Ground state of a quantum tree with seven Dirichlet ends

The wires are AB, BE, FG, GJ, JK, KL, LM, LN, DO, KO of length 1; BC, BD, DF, FI, GH, JO, MO, MO, NO, NO of length 2. On each, the Hamiltonian is −d²/dx². At an end marked O, ψ = 0. At the vertices A to N, ψ is continuous and its outgoing slopes add up to zero. Bound the lowest level λ₁.

Bounds are rounded outwards (lower ones down, upper ones up), and the tabulated energies are rounded up. Gaps come from the printed bounds.

The total length is 30, and cutting AB, BC, BD, BE, FI or GH would isolate a part from O, so rearrangement onto an interval with one free end gives λ₁ ≥ π²/3600 ≥ 0.00274.

The torsion function w solves −w″ = 1. Its vertex values, named after the vertices, obey Σ(own − neighbour's)/ℓ = Σℓ/2, summed over a vertex's wires, of lengths ℓ:

2A − 2B = 1
−2A + 6B − C − D − 2E = 6
−B + C = 2
−B + 4D − F = 5
−2B + 2E = 1
−D + 4F − 2G − I = 5
−2F + 5G − H − 2J = 4
−G + H = 2
−F + I = 2
−2G + 5J − 2K = 4
−2J + 6K − 2L = 3
−2K + 6L − 2M − 2N = 3
−2L + 4M = 5
−2L + 4N = 5

So (A, B, C, D, E, F, G, H, I, J, K, L, M, N) = (2593, 2528, 2788, 1228, 2593, 1734, 1532, 1792, 1994, 940, 558, 539, 432, 432)/130.

wire | ℓ | w, with x from the first end | maximum | ∫w | ∫w²
AB | 1 | 2593/130 − x²/2 | 19.95 at A | 19.78 | 391.25
BC | 2 | 1264/65 + 2x − x²/2 | 21.45 at C | 41.56 | 864.29
BD | 2 | 1264/65 − 4x − x²/2 | 19.45 at B | 29.56 | 453.58
BE | 1 | 1264/65 + x − x²/2 | 19.95 at E | 19.78 | 391.25
DF | 2 | 614/65 + 383x/130 − x²/2 | 13.34 at F | 23.45 | 277.55
FG | 1 | 867/65 − 137x/130 − x²/2 | 13.34 at F | 12.64 | 160.10
FI | 2 | 867/65 + 2x − x²/2 | 15.34 at I | 29.34 | 431.23
GH | 2 | 766/65 + 2x − x²/2 | 13.78 at H | 26.24 | 344.87
GJ | 1 | 766/65 − 527x/130 − x²/2 | 11.78 at G | 9.59 | 93.72
JK | 1 | 94/13 − 317x/130 − x²/2 | 94/13 at J | 5.84 | 34.88
KL | 1 | 279/65 + 23x/65 − x²/2 | 4.355 at x = 23/65 | 4.30 | 18.52
LM | 1 | 539/130 − 21x/65 − x²/2 | 4.146 at L | 3.82 | 14.63
LN | 1 | 539/130 − 21x/65 − x²/2 | 4.146 at L | 3.82 | 14.63
DO | 1 | 614/65 − 1163x/130 − x²/2 | 9.446 at D | 4.81 | 30.54
JO | 2 | 94/13 − 34x/13 − x²/2 | 94/13 at J | 308/39 | 39.94
KO | 1 | 279/65 − 493x/130 − x²/2 | 4.292 at K | 2.23 | 6.51
MO | 2 | 216/65 − 43x/65 − x²/2 | 3.323 at M | 3.99 | 9.84
MO | 2 | 216/65 − 43x/65 − x²/2 | 3.323 at M | 3.99 | 9.84
NO | 2 | 216/65 − 43x/65 − x²/2 | 3.323 at N | 3.99 | 9.84
NO | 2 | 216/65 − 43x/65 − x²/2 | 3.323 at N | 3.99 | 9.84

For a positive function, the least value of −w″/w is a lower bound (Barta), so λ₁ ≥ 1/max w ≥ 0.04662. As a trial state, w gives λ₁ ≤ ∫w/∫w² ≈ 260.62/3606.9, at most 0.07226.

Grounding one more vertex (ψ = 0 there) gives a lowest level of at most λ₂. The new torsion function peaks at 12.78 for A, 275/23 for B, 13.15 for C, 12 for D, 12.78 for E, 17 for F, 37/2 for G, 20.09 for H, 19.27 for I, 20 for J, 356/17 for K, 871/41 for L, 406/19 for M and 406/19 for N. With B grounded it has A = 1/2, C = 2, D = 86/23, E = 1/2, F = 229/23, G = 220/23, H = 266/23, I = 275/23, J = 142/23, K = 89/23, L = 181/46, M = 74/23, N = 74/23 and peaks at I, so Barta gives λ₂ ≥ 0.0836.

The energy of w is 260.62/3606.9 ≈ 0.072256, and its variance is 30/3606.9 − 0.072256² ≈ 0.0030965. Temple's bound is 0.072256 − 0.0030965/(0.0836 − 0.072256), which leaves nothing. Each further step solves −v″ = w and replaces w by v. The table gives its energy and variance, and Temple's bound both with λ₂ ≥ 0.0836 and with λ₂ ≥ 0.125, which an exact count of levels proves.

step | upper | variance | lower, with 0.0836 | with 0.125 | smaller gap/upper | time so far
1 | 0.07226 | 0.0030965 | no bound | 0.01354 | 81% | <1 ms
2 | 0.063226 | 0.0001264 | 0.05702 | 0.06117 | 3.3% | 3 ms
3 | 0.06209 | 2.22×10⁻⁵ | 0.06105 | 0.06173 | 0.58% | 6 ms
4 | 0.061831 | 5.23×10⁻⁶ | 0.061590 | 0.061748 | 0.13% | 10 ms

With the bound on λ₂ at 2.02 times the last energy, this converges slowly. On a wire of length ℓ, a solution of energy k² is fixed by its end values, which allows an exact count. The number of levels below k² is Σ⌊kℓ/π⌋ plus the number of negative Gaussian pivots of the vertex matrix with diagonal Σ cot kℓ and off-diagonals −1/sin kℓ.

Here every kℓ is below π, so only the pivots count.

k | pivots, A to N | count
0.2484 | 3.94, 7.38, 1.25, 6.75, 0.195, 5.53, 6.74, 1.19, 0.501, 1.78, 2.51, 5.24, 4.47, 2.24 | 0
0.2485 | 3.94, 7.37, 1.25, 6.75, 0.194, 5.52, 6.73, 1.19, 0.497, 1.71, 2.18, 4.25, 3.74, −0.305 | 1

The count alone gives 0.061702 ≤ λ₁ ≤ 0.061753. The iteration's best lower bound is sharper, so in all 0.061748 ≤ λ₁ ≤ 0.061753.